Is there a gap in a weighted Motzkin chain?

Each site of an infinite chain has the states |0⟩, |u⟩, |d⟩, and H = Σhᵢ, where hᵢ acts on 2 consecutive sites as P₁ + P₂ + P₃, with orthogonal projectors on
P₁: |0u⟩ − 4|u0⟩
P₂: 2|d0⟩ − 3|0d⟩
P₃: |00⟩ − 3|ud⟩
Bound Δ, the infimum of the positive spectrum over all finite defects and domain walls between zero-energy states.

All bounds are rounded outwards (lower ones down, upper ones up). The percentage width comes from the printed bounds.

The moves conserve the count N(u) − N(d). Up to period 3, the repeating patterns on which no term acts are u and d.

Upper bounds. H maps a finite defect in such patterns only to other shapes and positions of it, and any positive level among these is at least Δ (z is the Bloch phase per step, tried at ±1). A search of hundreds of defects for low levels gave these examples:
- …uuu 0 uuu… only hops, in steps of 1. On it 17H = 17 − 4z − 4z⁻¹. At z = 1 this is 9/17.
- …ddd 0 ddd… only hops, in steps of 1. On it 13H = 13 − 6z − 6z⁻¹. At z = 1 this is 1/13.

On 3 sites, h₁+h₂ splits the strings on which it acts into connected classes:
000 0ud u0d ud0: [[442,−663,0,−663], [−663,2119,−520,0], [0,−520,3610,−1020], [−663,0,−1020,2669]]/2210, eigenvalues 0.00511, 0.959, 1.04, 1.99
00u 0u0 u00 uud udu: [[27,−40,0,0,−51], [−40,170,−40,0,0], [0,−40,177,−51,0], [0,0,−51,153,0], [−51,0,0,0,153]]/170, characteristic polynomial x(14450x⁴ − 57800x³ + 84455x² − 53310x + 12213), eigenvalues 0, 0.610, 0.940, 1.06, 1.39
00d 0d0 udd d00 dud: [[103,−60,−39,0,0], [−60,130,0,−60,0], [−39,0,117,0,0], [0,−60,0,53,−39], [0,0,0,−39,117]]/130, characteristic polynomial x(8450x⁴ − 33800x³ + 48055x² − 28510x + 5823), eigenvalues 0, 0.447, 0.917, 1.08, 1.55
0uu u0u uu0: [[1,−4,0], [−4,17,−4], [0,−4,16]]/17, eigenvalues 0, 13/17, 21/17
0du d0u du0: [[153,−102,0], [−102,81,−52], [0,−52,208]]/221, characteristic polynomial x(221x² − 442x + 217), eigenvalues 0, 0.865, 1.13
0dd d0d dd0: [[9,−6,0], [−6,13,−6], [0,−6,4]]/13, eigenvalues 0, 7/13, 19/13

Lower bounds. Let εₘ be the least nonzero level of m consecutive terms with open ends. Terms more than 1 apart commute, so their products are ≥ 0, and ‖h‖ ≤ 1. Squaring the block and adding its translates, as Knabe did, then gives Δ ≥ (mεₘ − 1)/(m − 1), which no length below makes positive. More flexibly, a semidefinite program makes Σᵢⱼhᵢhⱼ/(m − |i − j|) − γΣhᵢ/m + Y⊗1 − 1⊗Y ≥ 0 on the block, where Y acts on the excited states of m − 1 terms, within each class of strings that they connect. Over all translates Y cancels and only distant products are missing, so H² ≥ γH and Δ ≥ γ.
m | largest matrix | εₘ ≥ | in the class of | unknowns in Y | γ | seconds
2 | 5 | 0.00511 | 000 | 3 | fails (≈ −0.29) | 0.02
3 | 12 | 0.00334 | 000d | 39 | fails (≈ −0.025) | 0.05
4 | 30 | 0.00278 | 000dd | 333 | 0.000441 | 0.3
5 | 76 | 0.00257 | 000ddd | 2550 | 0.00211 | 8
6 | 196 | 0.00245 | 000dddu | – | not run | 0.3

What mattered at m = 4. Each version of that inequality is limited by a worst block state (uncertified), whose products at distance 0, 1, … add up to about the best γ, in units of its energy. With Y = 0 it has 50, 50, <1, ≈0% of its energy on successive terms, whereas Y forces equal shares.
version | % of its energy in the leading parts of h | products by distance | γ
Y = 0 | P₂: 47, P₁: 36, P₃: 17 | 1.000, −1.330, 0.006, 0.0001 | none
no products beyond distance 1 | P₂: 66, P₁: 19, P₃: 15 | 1.000, −1.051 | none
full | P₂: 49, P₁: 35, P₃: 16 | 1.0000, −1.0130, 0.0132, 0.0002 | 0.000441

So 0.00211 ≤ Δ ≤ 1/13, a width of 97% of the upper bound.